Building a superpotential for the field of an exponential charge, one function at a time

In the continuum in three dimensions, H = −½∇² + V(r) in atomic units, with V(r) = −1/r + (1/r + 0.02)e^(−0.04r). Bound the lowest level E with ℓ = 0 and with ℓ = 1 by factorizing H. Errors are relative to the binding energy.

Bounds are rounded outwards (lower ones down, upper ones up). Errors come from the printed numbers, unless stated otherwise.

For ℓ = 0 and any φ(r), let A = d/dr − 1/r + φ. On reduced radial functions H = ½A†A + L, where L = V + ½(φ′ + 2φ/r − φ²), so E ≥ inf L (Barta), as A†A ≥ 0. If the solution of Au = 0 has a finite norm and energy, it gives the upper bound ⟨L⟩. Maximizing inf L is a convex problem. Of 27 candidate terms, each step adds the one that does best and can be rounded and proved in interval arithmetic, with near ties going to the shorter formula. A few of the others, picked by rank, are compared with it, using unrounded and uncertified optima. The tables give each step's bounds, L at a few radii, and the time to round and prove the lower bound. Errors are measured from the middle of the node count's interval.

1. Alone, r/√(2500 + r²) leaves an error of 0.26%. Using r e^(−0.01r) instead would make it 2.1 times as large, and using r e^(−0.0001r²) instead would make it 3.7 times as large. With φ = 0.121r/√(2500 + r²), L = −1/r + e^(−0.04r)/r + 0.02e^(−0.04r) + 0.1815/√(2500 + r²) − 0.0073205r²/(2500 + r²) − 0.0605r²/(2500 + r²)^(3/2) ≥ −0.01637, tightest at r ≈ 0 and 30. Here u = r exp(−0.121√(2500 + r²)).
2. Adding r e^(−0.0004r²) removes 14% of the error. That gain would be 89% as large with r e^(−0.2r), 73% with 1/r and 61% with r/√(25 + r²). With φ = 0.13r/√(2500 + r²) − 0.000175r e^(−0.0004r²), φ′ = 325/(2500 + r²)^(3/2) + 0.00000014(r² − 1250)e^(−0.0004r²) and L ≥ −0.016364, tightest at r ≈ 0 and 34. Here u = r exp(−0.13√(2500 + r²) − 0.21875e^(−0.0004r²)).
3. Adding r e^(−0.02r) removes 98% of the error. That gain would be 97% as large with r/(400 + r²), 85% with e^(−0.01r) and 65% with 1/r. With φ = 0.1336r/√(2500 + r²) − 0.00056r e^(−0.0004r²) + 0.000369r e^(−0.02r), φ′ = 334/(2500 + r²)^(3/2) + 0.000000448(r² − 1250)e^(−0.0004r²) + 0.00000738(50 − r)e^(−0.02r) and L ≥ −0.01632877, tightest at r ≈ 11, 28 and 52.

A validated node count gives −0.0163279367 < E < −0.0163279366.
step | lower | error | upper | error | L(4) | L(14) | L(24) | L(36) | L(60) | time
1 | −0.01637 | 0.26% | −0.0163262 | 0.011% | −0.016357 | −0.016325 | −0.016357 | −0.016347 | −0.015794 | 20 ms
2 | −0.016364 | 0.22% | −0.01632767 | 0.0016% | −0.016348 | −0.016307 | −0.016335 | −0.016362 | −0.016079 | 40 ms
3 | −0.01632877 | 0.0051% | −0.0163279347 | 0.000012% | −0.0163161 | −0.01632843 | −0.01632850 | −0.01632789 | −0.01632228 | 60 ms

Refitting without one term multiplies the final unrounded error by 430 (r/√(2500 + r²)), 50 (r e^(−0.0004r²)) and 43 (r e^(−0.02r)). At step 3 the dual optimum (uncertified), the lowest-energy distribution that these terms can't rule out, puts probabilities 0.303, 0.611 and 0.086 at r ≈ 11.3, 27.7 and 51.2. Its ⟨r⟩ ≈ 24.8 and ⟨V⟩ ≈ −0.0179 compare with the true 24.8 and −0.0179.

For ℓ = 1, L = V + ½(φ′ + 4φ/r − φ²).

1. Alone, r/√(2500 + r²) leaves an error of 0.56%. Using r e^(−0.01r) instead would make it 1.2 times as large, and using r e^(−0.0001r²) instead would make it 1.9 times as large. With φ = 0.115r/√(2500 + r²), L = −1/r + e^(−0.04r)/r + 0.02e^(−0.04r) + 0.2875/√(2500 + r²) − 0.0066125r²/(2500 + r²) − 0.0575r²/(2500 + r²)^(3/2) ≥ −0.014368, tightest at r ≈ 36. Here u = r² exp(−0.115√(2500 + r²)).
2. Adding r e^(−0.0004r²) removes 60% of the error. That gain would be 84% as large with r/√(10000 + r²). With φ = 0.128r/√(2500 + r²) − 0.000288r e^(−0.0004r²), φ′ = 320/(2500 + r²)^(3/2) + 0.0000002304(r² − 1250)e^(−0.0004r²) and L ≥ −0.01432, tightest at r ≈ 0 and 42. Here u = r² exp(−0.128√(2500 + r²) − 0.36e^(−0.0004r²)).
3. Adding r/√(100 + r²) removes 97% of the error. That gain would be 99% as large with r e^(−0.05r). With φ = 0.1312r/√(2500 + r²) − 0.000448r e^(−0.0004r²) + 0.001293r/√(100 + r²), φ′ = 328/(2500 + r²)^(3/2) + 0.0000003584(r² − 1250)e^(−0.0004r²) + 0.1293/(100 + r²)^(3/2) and L ≥ −0.0142887, tightest at r ≈ 18, 32 and 51.

A validated node count gives −0.0142875853 < E < −0.0142875852.
step | lower | error | upper | error | L(10) | L(23) | L(34) | L(48) | L(70) | time
1 | −0.014368 | 0.56% | −0.0142824 | 0.036% | −0.014221 | −0.014294 | −0.014366 | −0.014268 | −0.013680 | 20 ms
2 | −0.01432 | 0.23% | −0.01428732 | 0.0019% | −0.014264 | −0.014261 | −0.014307 | −0.014310 | −0.014128 | 40 ms
3 | −0.0142887 | 0.0078% | −0.014287570 | 0.00011% | −0.0142812 | −0.0142884 | −0.0142886 | −0.0142885 | −0.0142592 | 80 ms

At step 3 the dual optimum (uncertified), the lowest-energy distribution that these terms can't rule out, puts probabilities 0.18, 0.52 and 0.30 at r ≈ 17.5, 31.7 and 51.6. Its ⟨r⟩ ≈ 35.1 and ⟨V⟩ ≈ −0.0166 compare with the true 35.1 and −0.0166.

These factorizations alone put the excitation energy between 0.0020392 and 0.0020412.